A bulk donor with spin–orbit coupling along one axis, in a Zeeman field

In effective atomic units, H = ½p² + 0.2σ_yp_z − 0.05σ_z − 1/r, with Pauli matrices σ. Enclose E, the lowest level with L_z = m = 1 and even parity under z → −z combined with σ_z, in the 3D continuum.

Bounds, including intermediate ones, are rounded outwards (lower ones down, upper ones up), and each ε up to which W ≥ 0 is proved is rounded down. Gaps and percentages come from the printed numbers.

Without the attraction, H₀ has the lowest band ½p² − √((0.2p_z)² + 0.05²). At its minimum the spin lies along the field, and the energy is E₀ = −0.05.

Absorbing the coupling into a matrix gauge field costs at most 0.04/2, so the diamagnetic inequality at m = 1 gives E ≥ −0.125 − 0.02 − 0.05 = −0.195. Giving 0.36p² to the attraction puts its lowest level in this sector, n = 2, at −0.125/0.72. Then the band of H₀ − 0.36p² starts at −0.2²/0.56 − 0.28·0.05²/0.08 ≥ −0.0802. Together, E ≥ −0.2539. From above, the trial function r e^(−λr) with nℓ, spin = 2p, ↑ has ⟨H⟩ = 0.5λ² − 0.5λ − 0.05, and λ = 0.5 gives E ≤ −0.175.

To prove E ≥ ε, show that H − ε has no negative eigenvalue. For a share t of the kinetic energy, write H − ε = [t(p² + λ²)/2 − 1/r] + W. The bracket is diagonal in the Sturmians, which are Coulomb functions with the common exponent λ and ⟨1/r⟩ = 1. Its entries are tλn − 1, with n = radial nodes + ℓ + 1, so only the first few are negative. If W ≥ 0, then W ≥ WP(PWP)⁻¹PW for any projector P (Aronszajn), and with P on a few Sturmians that leaves a finite matrix. For one function φ, with w = ⟨s, Wφ⟩ on each Sturmian s, the determinant changes sign, so that one negative eigenvalue is lifted, if ⟨φ, Wφ⟩ + Σw²/(tλn − 1) < 0. Sturmians left out of a table have w = 0.

Take t = 0.69, λ = 0.6 and ε = −0.203. Then the band of H₀ − 0.345p² starts at −0.2²/0.62 − 0.31·0.05²/0.08 ≥ −0.07421. That is at least ε + tλ²/2 = −0.0788, so W ≥ 0. For the single Sturmian φ with nℓ, spin = 2p, ↑,
  Wφ = [0.372/r + 0.023 + 0.2σ_yp_z − 0.05σ_z]φ.
The table has each operator's element between s and φ at λ = 1. By scaling, w is their sum with the weights 0.023/0.6 ≈ 0.038333, 0.2 and −0.05/0.6 ≈ −0.083333, plus 0.372 for s = φ.
s (nℓ, spin) | overlap | σ_yp_z | σ_z | w | tλn − 1 | w²/(tλn − 1)
2p, ↑ | 2 | 0 | 2 | 0.2820 | −0.172 | −0.4623
3p, ↑ | −1 | 0 | −1 | 0.04500 | 0.242 | 0.008368
3d, ↓ | 0 | −1 | 0 | −0.2000 | 0.242 | 0.1653
The last column and ⟨φ, Wφ⟩ = 0.2820 add up to −0.0066 < 0. That lifts the bracket's only negative entry, so E ≥ −0.203.

A mixture φ = Σ c·s does better, at t = 0.65, λ = 0.6 and ε = −0.186. Then the band of H₀ − 0.325p² starts at −0.2²/0.7 − 0.35·0.05²/0.08 = −61/896. That covers ε + tλ²/2 = −0.069. With ⟨X⟩ for ⟨s, Xφ⟩ at λ = 0.6,
  w = ⟨s, Wφ⟩ = 0.21·n·c + 0.006⟨1⟩ + 0.2⟨σ_yp_z⟩ − 0.05⟨σ_z⟩.
s (nℓ, spin) | c | ⟨1⟩ | ⟨σ_yp_z⟩ | ⟨σ_z⟩ | w | tλn − 1 | w²/(tλn − 1)
2p, ↑ | 15 | 53.33 | −3.000 | 53.33 | 3.353 | −0.22 | −51.10
3p, ↑ | −2 | −35.00 | 0 | −35.00 | 0.2800 | 0.17 | 0.46
3d, ↓ | 3 | 15.000 | −16.549 | −15.000 | −0.5798 | 0.17 | 1.977
4p, ↑ | 0 | 5.2705 | 0.94868 | 5.2705 | −0.04217 | 0.56 | 0.0032
4d, ↓ | 0 | −6.124 | 2.449 | 6.124 | 0.1469 | 0.56 | 0.039
4f, ↑ | −1 | −6.667 | 4.648 | −6.667 | 0.3829 | 0.56 | 0.26
5d, ↓ | 0 | 0 | 0.3381 | 0 | 0.06762 | 0.95 | 0.0048
5f, ↑ | 0 | 2.357 | 0 | 2.357 | −0.1037 | 0.95 | 0.011
5g, ↓ | 0 | 0 | 2.070 | 0 | 0.4140 | 0.95 | 0.18
Here Σ cw = 47.61 and the last column sums to −48.17. Their total is negative, so E ≥ −0.186.

Now P takes all Sturmians with n ≤ N. The upper bound is Rayleigh–Ritz's in the same shells, with its own λ, and both are checked in interval arithmetic.
N | functions | λ | t | lower | upper | gap/binding | seconds, given λ
2 | 1 | 0.6 | 0.69 | −0.203 | −0.175 | 0.21 | 0.009
3 | 3 | 0.6 | 0.65 | −0.18568 | −0.18425 | 0.011 | 0.009
4 | 6 | 0.6 | 0.65 | −0.185209 | −0.185092 | 8.7e-4 | 0.009
6 | 15 | 0.6 | 0.65 | −0.18515885 | −0.18515851 | 2.5e-6 | 0.009
8 | 28 | 0.6 | 0.65 | −0.18515874077 | −0.18515874010 | 5.0e-9 | 0.01
The binding energy obeys 0.13515874010 ≤ E₀ − E ≤ 0.13515874077, and relative gaps use its lower end. The earlier lower bounds fall short of the best upper one by 7.3% (diamagnetic inequality), 51% (shared kinetic energy), 13% (one-function projection) and 0.62% (mixture).

Perturbation theory from −1/8 adds −0.05 at first order, and −0.02 (ℓ = 2) at second order. Its total, −0.19500, is below the best lower bound by 7.3% of the binding energy.

At N = 4 and λ = 0.6, a small t leaves more Sturmians with tλn < 1, and a large t makes W ≥ 0 fail sooner:
t | 1/(tλ) | W ≥ 0 is proved up to ε = | lower
0.07 | 23.8 | −0.0626 | none found
0.2 | 8.33 | −0.0860 | none found
0.4 | 4.17 | −0.1241 | −0.18588
0.65 | 2.56 | −0.1851 | −0.185209
0.82 | 2.03 | −0.2644 | −0.2644

The best Ritz function's moments (uncertified), with the first trial's in brackets, are ⟨1/r⟩ ≈ 0.259 (0.250), ⟨r⟩ ≈ 4.80 (5.00), ⟨σ_yp_z⟩ ≈ −0.110 (0) and ⟨σ_z⟩ ≈ 0.896 (1.00). The weights of ℓ = 1, 2 and 3 are 0.9415, 0.0516 and 0.0067, with the rest at higher ℓ.

Other levels, bounded the same way:
sector | level | lower | upper | level − E ≥ | ≤
m = 0, even parity | 1 | −0.56687 | −0.56685 | −0.38172 | −0.38169
m = 0, odd parity | 1 | −0.47474 | −0.47471 | −0.28959 | −0.28955
m = 1, odd parity | 1 | −0.13519 | −0.13518 | 0.04996 | 0.04998

Varying the Zeeman field:
Zeeman field | E₀ | binding at least | at most
0 | −0.02 | 0.12499 | 0.12501
0.025 | −0.02781 | 0.13577 | 0.13578
0.05 | −0.05 | 0.13515 | 0.13516
0.1 | −0.1 | 0.13170 | 0.13171
0.2 | −0.2 | 0.12898 | 0.12899
So the binding energy isn't monotonic in it.